Weighted clusters for a compass–Γ-type model on the Union Jack lattice, K = (1, 1), Γ = −0.3

Spins 1/2 with Pauli matrices σ = (X, Y, Z) sit on the infinite Union Jack lattice (the dual of the tiling 4.8²). Its 2D cell has two sites (A, B), and A(1,0) is A shifted by (1,0) cells. Each cell's six bonds form two symmetry classes:
class 1, K₁ = 1: x-bonds A–A(1,0), A–A(0,1) (making a connected net)
class 2, K₂ = 1: y-bonds A–B, A–B(−1,1); z-bonds A–B(−1,0), A–B(0,1) (making a connected net)
H = Σ K σᵞᵢσᵞⱼ + Γ Σ (σᵅᵢσᵝⱼ + σᵝᵢσᵅⱼ) counts each bond once, with Γ = −0.3. Here γ is the bond's own axis, and α and β are the other two. Bound the ground-state energy per site, e.

Bounds are rounded outwards (lower ones down, upper ones up). Unless stated otherwise, gaps and percentages come from the printed numbers.

Let k₁, k₂ be the means of ⟨σᵞσᵞ⟩ over each class and g₁, g₂ those of ⟨σᵅσᵝ + σᵝσᵅ⟩ over each class. Then e = k₁ + 2k₂ − 0.3 g₁ − 0.6 g₂. A symmetry that permutes the bonds' axes permutes X, Y and Z with them, by a rotation that includes time reversal if the permutation is odd. One bond is diagonal in Bell states, with levels −1, −1, 1.6, 0.4. Term by term, e ≥ −3 × 1 = −3.0000.

Any state bounds e from above. These repeat a unit along the given cell vectors, perhaps with commuting or disjoint gates on top, so that interval arithmetic can evaluate them on the infinite lattice.
optimized unit | repeated by | e ≤
four unentangled spins | (1,1) (1,−1) | −1.5889
four spins with 12 commuting gates exp(−iθSᶻSᶻ), one a bond, in local axes | (1,1) (1,−1) | −1.6282
one 16-site cluster | (2,2) (2,−2) | −1.6198
one 16-site cluster joined by three 4-site gates | (2,2) (2,−2) | −1.6305

For Anderson's cluster bound, spread one cell's total couplings, 2 for k₁, 4 for k₂, −0.6 for g₁ and −1.2 for g₂, over the matching terms in a cluster, to make an operator W. Averaged over its symmetry copies, ⟨W⟩ = 2e in the ground state, so e ≥ λ/2 for its lowest eigenvalue λ. The weights can be tuned, and other terms added with weights that cancel over equivalent places, since neither changes that average. These are five of 38 clusters tried with tuned weights, each the best trade-off of bound and simplicity in its size range, except IV, picked as a weaker contrast:
I, a class-1 bond with three of its twelve neighbours: A, A(1,0), A(−1,0), B, B(0,1)
II, A with six of its eight neighbours: A, B(−1,0), B(−1,1), A(0,1), A(0,−1), B, B(0,1)
III, A with seven of its eight neighbours: A, A(−1,0), B(−1,0), B(−1,1), A(0,1), A(0,−1), B, B(0,1)
IV, a class-1 square with four of its 17 neighbours: A, A(1,0), A(1,1), A(0,1), B(1,0), B(−1,0), B(1,2), B(−1,2)
V, a class-2 bond with seven of its eight neighbours and two further sites: A, B, B(−1,1), A(1,0), A(0,−1), B(−1,0), B(0,1), A(−1,0), A(0,1), B(1,0), B(0,−1)

The table has certified lower bounds on e, with the number of free weights in brackets. The gap is from a row's best bound to the best trial state's energy, relative to that energy's magnitude, 1.6305.
cluster | sites | bonds by class | equal weights | tuned weights | added pair terms | added four-site terms | gap | seconds
I | 5 | 2+4 | −1.8281 | −1.7619 (4) | −1.7466 (20) | −1.7463 (38) | 7.1% | 0.3
II | 7 | 2+8 | −1.6903 | −1.6863 (2) | −1.6743 (19) | not run | 2.7% | 0.2
III | 8 | 3+10 | −1.6954 | −1.6735 (10) | −1.6593 (94) | not run | 1.8% | 11
IV | 8 | 4+4 | −2.3661 | none free | −2.1832 (4) | not run | 34% | 0.2
V | 11 | 4+14 | −1.7561 | −1.6586 (16) | not run | not run | 1.7% | 11
On V, tuned weights close 78% of the gap from −1.7561. The 7 sites of II beat the 8 of IV by 0.5089.

Number the sites of III from 1 to 8. Each row's terms share its weight evenly.
for | terms | equal weight | mean in a ground state of that W | tuned weight
k₁ | 1–2 | 2/3 | −0.754 | 0.72
k₁ | 1–5, 1–6 | 4/3 | −0.745 | 1.28
k₂ | 1–3, 1–4 | 0.8 | −0.247 | 1.18
k₂ | 1–7, 1–8 | 0.8 | −0.268 | 0.94
k₂ | 2–3, 2–4 | 0.8 | −0.392 | 0.69
k₂ | 3–6, 4–5 | 0.8 | −0.387 | 0.61
k₂ | 5–8, 6–7 | 0.8 | −0.425 | 0.58
g₁ | 1–2 | −0.2 | 0.038 | −0.21
g₁ | 1–5, 1–6 | −0.4 | 0.020 | −0.39
g₂ | 1–3, 1–4 | −0.24 | 0.374 | −0.42
g₂ | 1–7, 1–8 | −0.24 | 0.493 | −0.27
g₂ | 2–3, 2–4 | −0.24 | 0.444 | −0.2
g₂ | 3–6, 4–5 | −0.24 | 0.454 | −0.1
g₂ | 5–8, 6–7 | −0.24 | 0.339 | −0.21
Equal weights let k₂ be −0.425 on 5–8 but −0.247 on the equivalent 1–3. Tuning gives these two terms the weights 0.29 and 0.59, and both means become −0.317 in a mixture of the tuned W's lowest states. With these rounded weights, interval Cholesky factorization proves W ≥ −3.3470, so e ≥ −1.6735.

That optimum still tells apart operators that the lattice makes equivalent. Added terms equalize the sets (a), (b) and (c) in turn, each the best of up to four tried, using twelve of the 84 further free weights.
set | added terms | mean just before its turn | weight
(a) | Y₁X₃, Z₁X₄ | −0.093 | 0.265
(a) | Z₁X₇, Y₁X₈ | −0.097 | 0.156
(a) | Z₂X₃, Y₂X₄ | −0.196 | −0.147
(a) | X₃Z₆, X₄Y₅ | −0.197 | −0.138
(a) | Y₆X₇, Z₅X₈ | −0.230 | −0.136
(b) | X₁X₃, X₁X₄ | −0.009 | −0.032
(b) | X₁X₇, X₁X₈ | −0.025 | −0.022
(b) | X₂X₃, X₂X₄ | 0.098 | 0.008
(b) | X₄X₅, X₃X₆ | 0.098 | 0.026
(b) | X₅X₈, X₆X₇ | 0.123 | 0.02
(c) | X₁Y₄, X₁Z₃ | −0.528 | 0.242
(c) | X₁Y₇, X₁Z₈ | −0.529 | 0.104
(c) | X₂Y₃, X₂Z₄ | −0.554 | −0.1
(c) | Z₄X₅, Y₃X₆ | −0.556 | −0.127
(c) | X₅Y₈, X₆Z₇ | −0.557 | −0.119
The 14 earlier weights are now 0.669, 1.331, 1.266, 1.072, 0.552, 0.554, 0.556, −0.176, −0.424, −0.597, −0.37, −0.059, −0.04, −0.134. With this rounding, W ≥ −3.3294, so e ≥ −1.6647, a gain of 0.0088. With unrounded weights, the three steps bring 41%, 31% and 28% of the gain. The table's −1.6593 comes from a separate certificate, with all 94 free weights tuned to seven decimals.

The best lower bound is the table's entry for V with tuned weights, whose certificate isn't printed. So −1.6586 ≤ e ≤ −1.6305, which is 0.0416 to 0.0697 below the unentangled state's −1.5889. Diagonalizing 16 sites with periods (2,2) (2,−2) gives an uncertified −1.6380.
uncertified mean | optimum of cluster V | best trial state | difference × coefficient in e
k₁ | −0.7829 | −0.8565 | −0.0736
k₂ | −0.2947 | −0.2280 | 0.1334
g₁ | −0.0024 | −0.0902 | 0.0263
g₂ | 0.4783 | 0.5753 | −0.0582
The last column adds up to 0.0279, which differs from cluster V's gap of 0.0281 owing to rounding.

Retuning cluster III, without added terms, at other values of Γ gives these bounds, beside its uncertified means:
Γ | e ≥ | k₁ | k₂ | g₁ | g₂
−0.9 | −2.5917 | 0.09 | −0.38 | 1.05 | 0.55
−0.7 | −2.1846 | −0.04 | −0.41 | 0.90 | 0.49
−0.5 | −1.8746 | −0.58 | −0.34 | 0.31 | 0.46
−0.1 | −1.5220 | −0.61 | −0.43 | 0.07 | 0.24
0.1 | −1.5335 | −0.62 | −0.42 | −0.16 | −0.34
0.5 | −2.0142 | −0.68 | −0.32 | −0.30 | −0.54
Used as a trial state at another Γ, the original ground state has energy e + (g₁ + 2g₂)(Γ + 0.3), which can't be below that row's bound. Since e ≤ −1.6305, Γ = −0.1 gives g₁ + 2g₂ ≥ (−1.5220 + 1.6305)/0.2 ≥ 0.542 and Γ = −0.5 gives g₁ + 2g₂ ≤ (−1.8746 + 1.6305)/(−0.2) ≤ 1.221.